One electron on the bare nuclei of CH₃OPS (SMILES O=C(P)S)

The 7 nuclei of CH₃OPS are fixed by this idealized Z-matrix, in bohr and degrees:
O1
C2 O1 2.3
P3 C2 3.45 O1 118
S4 C2 3.3 O1 123 P3 180
H5 P3 2.65 C2 97 O1 −120
H6 P3 2.65 C2 97 O1 −20
H7 S4 2.55 C2 95 O1 0
One nonrelativistic electron in ℝ³ has H = −½Δ − Σ Zᵢ/rᵢ in atomic units. We enclose the deepest levels of this ion, CH₃OPS⁴⁷⁺.

Bounds are rounded outwards (lower ones down, upper ones up). Percentages come from the printed numbers.

Near a nucleus Z, the other 6 attract by Φ + U₁ + U₂ + …, where the multipole Uₗ has the angular mean square (Mₗrˡ)²/(2l+1), so M₁ is the field. Its 1s level should be near e = −Z²/2 − Φ. Distances are shown rounded, but all sums use them unrounded.
P3: Φ = 8/4.96 + 6/3.45 + 16/5.82 + 2×1/2.65 + 1/7.61 ≈ 6.988, so e ≈ −119.488. The fields, 0.50 from C2, 0.47 from S4, 0.32 from O1, 0.14 from H5 and 2 more, combine to M₁ = 1.21; M₂ = 0.203 and M₃ = 0.069.
S4: Φ = 8/4.94 + 6/3.3 + 15/5.82 + 1/6.04 + 1/7.64 + 1/2.55 ≈ 6.704, so e ≈ −134.704. The fields, 0.55 from C2, 0.44 from P3, 0.33 from O1, 0.15 from H7 and 2 more, combine to M₁ = 1.25; M₂ = 0.252 and M₃ = 0.069.

Cutting space into disjoint balls and their exterior, with Neumann conditions, lowers every level. For a nucleus alone in a ball of radius d, the slopes of hydrogen's regular s and p solutions at Zd give floors, in units of Z²: S (d = 0.9) has its first two levels above −0.501×256 and −0.127×256; P (d = 1) has its first two levels above −0.501×225 and −0.126×225; O (d = 0.6) has no level under −0.509×64; C (d = 0.7) has no level under −0.522×36; H (d = 0.6) has no level under −2.557. In O1's ball the others attract by at most Σ Z/(distance − 0.6) ≈ 6/1.7 + 15/4.36 + 16/4.34 + 1/5.72 + 1/4.36 + 1/4.21, which rounds up to 11.3. The exterior's potential is harmonic, so it is lowest on some ball's surface. For each ball, here are that attraction, the floors under its first two levels, and the floor under the potential on its surface.
ball | others | first | second | surface
O1 | 11.3 | −43.9 | – | −24.7
C2 | 17.4 | −36.2 | – | −26.0
P3 | 9.2 | −122.0 | −37.6 | −24.2
S4 | 8.5 | −136.8 | −41.1 | −26.3
H7 (the worst H) | 14.2 | −16.8 | – | −15.9
So at most 2 levels lie under ρ = −43.9, set by O1's first level, and the ground energy is at least −136.8, against −1152 for the united atom. The balls tried give no ρ a full hartree above the 1s levels of C and O, so those aren't enclosed.

With that count, Temple's lower bound lies about σ²/(−43.9 − e) under the energy of a trial function with variance σ². A plain 1s has σ² ≈ M₁²/Z² + 9M₂²/2Z⁴ + 45M₃²/Z⁶. The factor 1 + Σ Uₗ(1/(lZ²) + r/((l+1)Z)), over l ≤ L, cancels those multipoles and gains about 9M₁²/4Z⁴ + 15M₂²/2Z⁶ + 525M₃²/8Z⁸.
P3: σ² ≈ 1.21²/225 + 0.203²/11250 + 0.069²/253125 ≈ 0.0065, and with every remainder bounded it is at most 0.0065, costing 0.0065/75.6 = 8.6×10⁻⁵. Polarizing gains 6.5×10⁻⁵ + 2.7×10⁻⁸ + 1.2×10⁻¹⁰, and leaves σ² ≤ 4.2×10⁻⁶, 5.1×10⁻⁸, 3.1×10⁻⁸ for L = 1, 2, 3.
S4: σ² ≈ 1.25²/256 + 0.252²/14564 + 0.069²/372827 ≈ 0.0061, and with every remainder bounded it is at most 0.0062, costing 0.0062/90.8 = 6.8×10⁻⁵. Polarizing gains 5.4×10⁻⁵ + 2.8×10⁻⁸ + 7.3×10⁻¹¹, and leaves σ² ≤ 4.8×10⁻⁶, 3.6×10⁻⁸, 2.1×10⁻⁸ for L = 1, 2, 3.

Lehmann's method treats the 2 functions together: if (H−λ)(H−ρ) is negative on the span of m of them, m levels lie between λ and ρ. Terms between sites are bounded by Cauchy–Schwarz. This and Ritz's upper bounds take 0.2 s of interval arithmetic. The table has each level's enclosure without polarization, its widths before rounding as L grows, and the best enclosure.
level | near | L=0 | widths at L=1, 2, 3 | best | width/Φ
1 | S4 | [−134.703595, −134.703526] | 5×10⁻⁸, 4×10⁻¹⁰, 2×10⁻¹⁰ | [−134.703580533, −134.703580532] | 1×10⁻⁸%
2 | P3 | [−119.487727, −119.487640] | 5×10⁻⁸, 6×10⁻¹⁰, 4×10⁻¹⁰ | [−119.487705346, −119.487705345] | 1×10⁻⁸%

To more digits P3's e is in [−119.4876407, −119.4876406], so level 2 lies between 6.46×10⁻⁵ and 6.48×10⁻⁵ below it. The balls' −136.8 was 1.6% too low.